# Turning a rounded numerical certificate into a proof: one C–S σ bond and two lone pairs of methanesulfenic acid with its C–S bond stretched to 4.60 Å

Methanesulfenic acid (CH₄OS, SMILES CSO), with its C–S bond stretched from 1.82 to 4.60 Å. We keep 6 electrons in 4 atom-centred combinations of RHF/def2-SVP orbitals, and freeze the other 28. They are 1 = s(S), 2 = p(C→S), 3 = p(S→C), 4 = p(S). Only the Coulomb integrals (pp|qq) and the larger exchange integrals (pq|pq) are kept, and the mean field of the others is included in h. Off-diagonal elements of h that are smaller than 30 millihartree are dropped.

H = Σ h_pq E_pq + ½ Σ (pq|rs) (E_pq E_rs − δ_qr E_ps), where E_pq = a†_p↑ a_q↑ + a†_p↓ a_q↓. It is defined by these rounded integrals, in units of 10 millihartree, with h_pq = h_qp and (pq|rs) = (qp|rs) = (rs|pq). Any others are zero.
h11 = −279, h22 = −101, h33 = −221, h44 = −229, h23 = −4
(11|11) = 54, (11|22) = 13, (11|33) = 46, (11|44) = 48, (22|22) = 55, (22|33) = 14, (22|44) = 13, (33|33) = 45, (33|44) = 41, (44|44) = 48
(13|13) = 10, (14|14) = 10, (34|34) = 3

Proved bounds are rounded outwards, and the gaps between them come from the printed numbers. Means, estimates and other approximate numbers below are rounded one at a time, so a list of them can miss its exact total in the last digit, and one that shows as zero may just be small.

Let E be the lowest energy of 6 electrons with total spin 0. A numerical solver can find a sum of squares that nearly equals H − L, but its output is inexact, so it proves nothing as it stands. The aim is to repair it while giving up as little of L as possible. We keep very few digits here, so that the cost of each step shows.

## A trial state

H is small enough to diagonalize numerically, so we use the ground state and its energy to choose a short trial state, allowing up to nine configurations and 30 determinants in all. For an upper bound, mix these configurations, where |2↑↓2⟩ means a†_1↑ a†_1↓ a†_2↑ a†_3↓ a†_4↑ a†_4↓ acting on the vacuum, and so on:
φ1 = |2↑↓2⟩ − |2↓↑2⟩
φ2 = |2022⟩
φ3 = |2202⟩
The determinant |2↑↓2⟩ has the energy −2·279 − 101 − 221 − 2·229 + 54 + 48 + 2·13 + 2·46 + 4·48 + 14 + 2·13 + 2·41 − 10 − 2·10 − 3 = −837. By the Slater–Condon rules, the lower triangle of ⟨φi|H + 837|φj⟩ is
φ1: 0
φ2: −8, 20
φ3: −8, 0, 52
Take ψ = 20 φ1 + 7 φ2 + 3 φ3. Then ⟨ψ|H + 837|ψ⟩ = −1752 and ⟨ψ|ψ⟩ = 858, so E ≤ −837 − 1752/858 ≤ −839.04.

## The solver's answer

Let e_pqrs = E_pq E_rs − δ_qr E_ps, n_p = E_pp and T_pq = E_pq + E_qp, with numbers in place of subscripts, as in e1123, let N count the electrons, and let S² be the square of their total spin. P_pp = a_p↓ a_p↑ and P_pq = a_q↓ a_p↑ + a_p↓ a_q↑ remove singlet pairs. R_pq = (√2 a_q↑ a_p↑, a_q↓ a_p↑ + a_q↑ a_p↓, √2 a_q↓ a_p↓) removes a triplet pair. S_pq = ½ a_p† σ a_q, with σ the Pauli matrices, is a spin vector. Products of vectors are summed over their components. We give the solver a small penalty, refined over three runs, that favours using fewer operators. The solver says that H − L ≈ Σ G_XY X†Y + Z, with L = −839.06, where
Z = (N − 6)(−133.2 + 26.5 n1 + 4.2 n2 + 18 n3 + 18.7 n4 + 0.3 T23) − 1.7 S²
vanishes on the states in question. G should be positive semidefinite, which would make the first part a sum of squares. It has these blocks, shown by their lower triangles.

Block 1:
P11: 0
P22: 0.1, 17.7
P33: 0, 0.5, 0
P44: 0, 0.1, 0, 0
P23: 0, −1.4, 0, 0, 0.1

Block 2:
R23: 1.2

Block 3:
P11†: 26
P22†: 0.1, 0
P33†: 10.1, 0.1, 4.5
P44†: 10.5, −0.1, 3, 6.4
P23†: 0.5, 0, 0.3, 0.1, 0

Block 4:
P24†: 0
P34†: 0.1, 1.4

Block 5:
n1: 0.1
n2: −0.9, 13.3
E23: 0.1, −1.3, 0.1
E32: −0.2, 3.1, −0.3, 0.7
n3: 0.3, −3.7, 0.4, −0.9, 1
n4: 0.3, −3.8, 0.4, −0.9, 1.1, 1.1

Block 6:
E12: 5.8
E13: −0.4, 7.9
E21: 0, −0.1, 0
E31: −0.1, 0, 0, 0

Block 7:
E14: 5.5
E41: −0.3, 0

Block 8:
S11: 18.4
S22: −1.1, 0.2
S23: 0.9, 0, 0
S32: −2.2, 1, 0, 5.8
S33: −0.4, 0, 0, 0.1, 0
S44: −2.8, 0.2, −0.1, 0.5, 0.1, 0.4

Block 9:
S12: 34.4
S13: 1.1, 0
S21: 0.1, 0, 0
S31: 0.5, 0, 0, 0

Block 10:
S34: 0
S42: 0.1, 6.1
S43: 0, −0.4, 0

## What is wrong with it

First, the identity isn't exact. To find the error ε = H − L − Z − Σ G X†Y, put everything in normal order, using
P_pr†P_qs = e_pqrs + e_psrq, halved for each P with two equal indices
R_pr†R_qs = e_pqrs − e_psrq
E_qp†E_rs = e_pqrs + δ_qr E_ps
S_qp†S_rs = ¾ δ_qr E_ps − ¼ e_pqrs − ½ e_psrq
The adjoints of P and R give the same two-electron terms, along with one-electron terms and constants from their commutators. An operator and its adjoint have the same mean in a real state, so we count them together. For example, here are a few coefficients in H, less those in Z and in each block that has them:
e1111: 27 − 27.775 − 13 − 0.1 + 13.8 = −0.075
e2222: 27.5 − 5.475 − 8.85 − 13.3 + 0.15 = 0.025
e2233: 14 − 23.05 − 0.1 − 1.2 + 7.4 + 2.9 = −0.05
e2332: −1.7 − 0.1 + 1.2 − 0.8 + 1.45 = 0.05
e3344: 41 − 37.55 − 1.4 − 2.2 + 0.05 = −0.1
Altogether,
ε = 0.16 + 0.075 E11 − 0.2 E22 − 0.2 E23 + 0.375 E33 − 0.125 E44 − 0.075 e1111 − 0.1 e1122 + 0.05 e1123 − 0.15 e1133 − 0.05 e1144 − 0.05 e1212 + 0.15 e1213 + 0.05 e1231 − 0.1 e1313 + 0.1 e1414 + 0.025 e2222 + 0.1 e2223 − 0.05 e2233 + 0.05 e2332 − 0.05 e2333 − 0.05 e2434 + 0.025 e2442 − 0.025 e3333 − 0.1 e3344 + 0.025 e4444

Second, an optimal G has eigenvalues at zero, and rounding pushes some of them below it. The blocks' lowest eigenvalues, rounded down and checked exactly, are −0.054, 1.2, −0.045, −0.008, −0.093, −0.002, −0.017, −0.083, −0.043 and −0.028.

## The crudest repair

The mean of each E is at most 2 in size, and that of each e at most 4. Adding up the sizes of the coefficients gives ε ≥ 0.16 − 2·0.975 − 4·1.375 = −7.29. A block whose lowest eigenvalue is −η is at least −η Σ X†X, and each X†X is at most its largest eigenvalue:
block 1: Σ X†X ≤ 1 + 1 + 1 + 1 + 2 = 6
block 3: Σ X†X ≤ 1 + 1 + 1 + 1 + 2 = 6
block 4: Σ X†X ≤ 2 + 2 = 4
block 5: Σ X†X ≤ 4 + 4 + 2 + 2 + 4 + 4 = 20
block 6: Σ X†X ≤ 2 + 2 + 2 + 2 = 8
block 7: Σ X†X ≤ 2 + 2 = 4
block 8: Σ X†X ≤ 0.75 + 0.75 + 1.5 + 1.5 + 0.75 + 0.75 = 6
block 9: Σ X†X ≤ 1.5 + 1.5 + 1.5 + 1.5 = 6
block 10: Σ X†X ≤ 1.5 + 1.5 + 1.5 = 4.5
So E ≥ −839.06 − 7.29 − 6·0.054 − 6·0.045 − 4·0.008 − 20·0.093 − 8·0.002 − 4·0.017 − 6·0.083 − 6·0.043 − 4.5·0.028 = −849.802.

## Using the number of pairs

That allows every term of ε to be as bad as the limits of 2 and 4 permit, all at once, although its mean in ψ is only about −0.85. A better way is to treat ε like a Hamiltonian. For a fixed number of particles it is a constant plus a sum over pairs, with its one-particle part shared among each particle's partners. So it is at least that constant, plus the number of singlet pairs times the lowest singlet eigenvalue of that two-particle matrix, and the same for triplets. Here the electrons form 6 singlet and 9 triplet pairs, and the 2 holes 1 and 0. With the eigenvalues rounded down,
by electrons, ε ≥ 0.16 − 6·0.249 − 9·0.131 = −2.513
by holes, ε ≥ −1.64 + 0.567 = −1.073

The same method applies to the sum of the terms −η Σ X†X, whose mean in ψ is about −1.81. By electrons, it is at least −0.302 − 6·0.367 − 9·0.073 = −3.161. By holes, it is at least −1.812 − 0.01 = −1.822. So E ≥ −839.06 − 1.073 − 1.822 = −841.955.

## Letting the pair blocks absorb the errors

An error only matters in the directions where G is nearly zero. Elsewhere G can absorb it for nothing. The blocks of P and R are themselves a two-particle matrix for electrons, and those of their adjoints are one for holes. So add ε, and the terms −η Σ X†X of all the other blocks, to one of these before taking its lowest eigenvalues.
With blocks 1 and 2, by electrons, the sum is at least −0.142 − 6·0.44 − 9·0.198 = −4.564.
With blocks 3 and 4, by holes, the sum is at least −3.452 + 0.831 = −2.621.
So E ≥ −839.06 − 2.621 = −841.681.
We try the remaining repairs only by holes.

## Raising only the cheap diagonal entries

Adding η to every diagonal entry of a block costs η times the mean of Σ X†X. It may be cheaper to raise only the entries that its negative directions need, and among those to prefer an X†X with a small mean in ψ.
In block 1 the means are about 1.00, 0.01, 0.06, 1.00 and 1.86. Adding 0.02 for P11, 0.16 for P33, 0.02 for P44 and 0.04 for P23 makes it positive.
In block 5 the means are about 4.00, 0.97, 1.98, 1.89, 1.16 and 4.00. Adding 0.03 for n1, 0.09 for E23, 0.1 for E32, 0.14 for n3 and 0.04 for n4 makes it positive.
In block 6 the means are about 0.00, 0.00, 1.05 and 0.95. Adding 0.01 for E21 and 0.01 for E31 makes it positive.
In block 7 the means are about 0.00 and 0.00. Adding 0.02 for E41 makes it positive.
In block 8 the means are about 0.00, 0.70, 0.09, 0.02, 0.70 and 0.00. Adding 0.06 for S22, 0.13 for S23, 0.07 for S33 and 0.1 for S44 makes it positive.
In block 9 the means are about 0.00, 0.00, 0.78 and 0.72. Adding 0.09 for S13, 0.01 for S21 and 0.02 for S31 makes it positive.
In block 10 the means are about 0.72, 0.00 and 0.00. Adding 0.01 for S34 and 0.05 for S43 makes it positive.
With these in place of the terms in η, the sum by holes is at least −2.76 + 0.673 = −2.087. So E ≥ −839.06 − 2.087 = −841.147.

## Writing out the squares instead

Another way to make a block positive is to write it as explicit squares. Complete the square on its largest diagonal entry, round the coefficients, and repeat until only rounding errors are left. Squares are positive however they are rounded, and what is left of the block joins ε.
block 1: 17.7|P22 + 0.01 P11 + 0.03 P33 + 0.01 P44 − 0.08 P23|²
block 5: 13.3|n2 − 0.07 n1 − 0.1 E23 + 0.23 E32 − 0.28 n3 − 0.29 n4|²
block 6: 7.9|E13 − 0.05 E12 − 0.01 E21|² + 5.78|E12 − 0.02 E31|²
block 7: 5.5|E14 − 0.05 E41|²
block 8: 18.4|S11 − 0.06 S22 + 0.05 S23 − 0.12 S32 − 0.02 S33 − 0.15 S44|² + 5.54|S32 + 0.16 S22 + 0.02 S23 + 0.01 S33 + 0.03 S44|²
block 9: 34.4|S12 + 0.03 S13 + 0.01 S31|²
block 10: 6.1|S42 + 0.02 S34 − 0.07 S43|²
With no terms in η, the sum by holes is then at least −0.18075 + 0.025 = −0.15575. So E ≥ −839.06 − 0.15575 = −839.21575.

## What each repair costs

| repair | loss from L, in millihartree |
| --- | --- |
| adding up the sizes | 107 |
| counting pairs | 28.9 |
| absorbing the errors | 26.2 |
| raising only the cheap entries | 20.9 |
| writing out the squares | 1.56 |

## Result

So, rounding outwards, −839.22 ≤ E ≤ −839.04 is proved for this Hamiltonian. The window is 0.18 wide (about 1.8 millihartree). Diagonalizing in floating point gives E ≈ −839.05, which isn't part of the proof.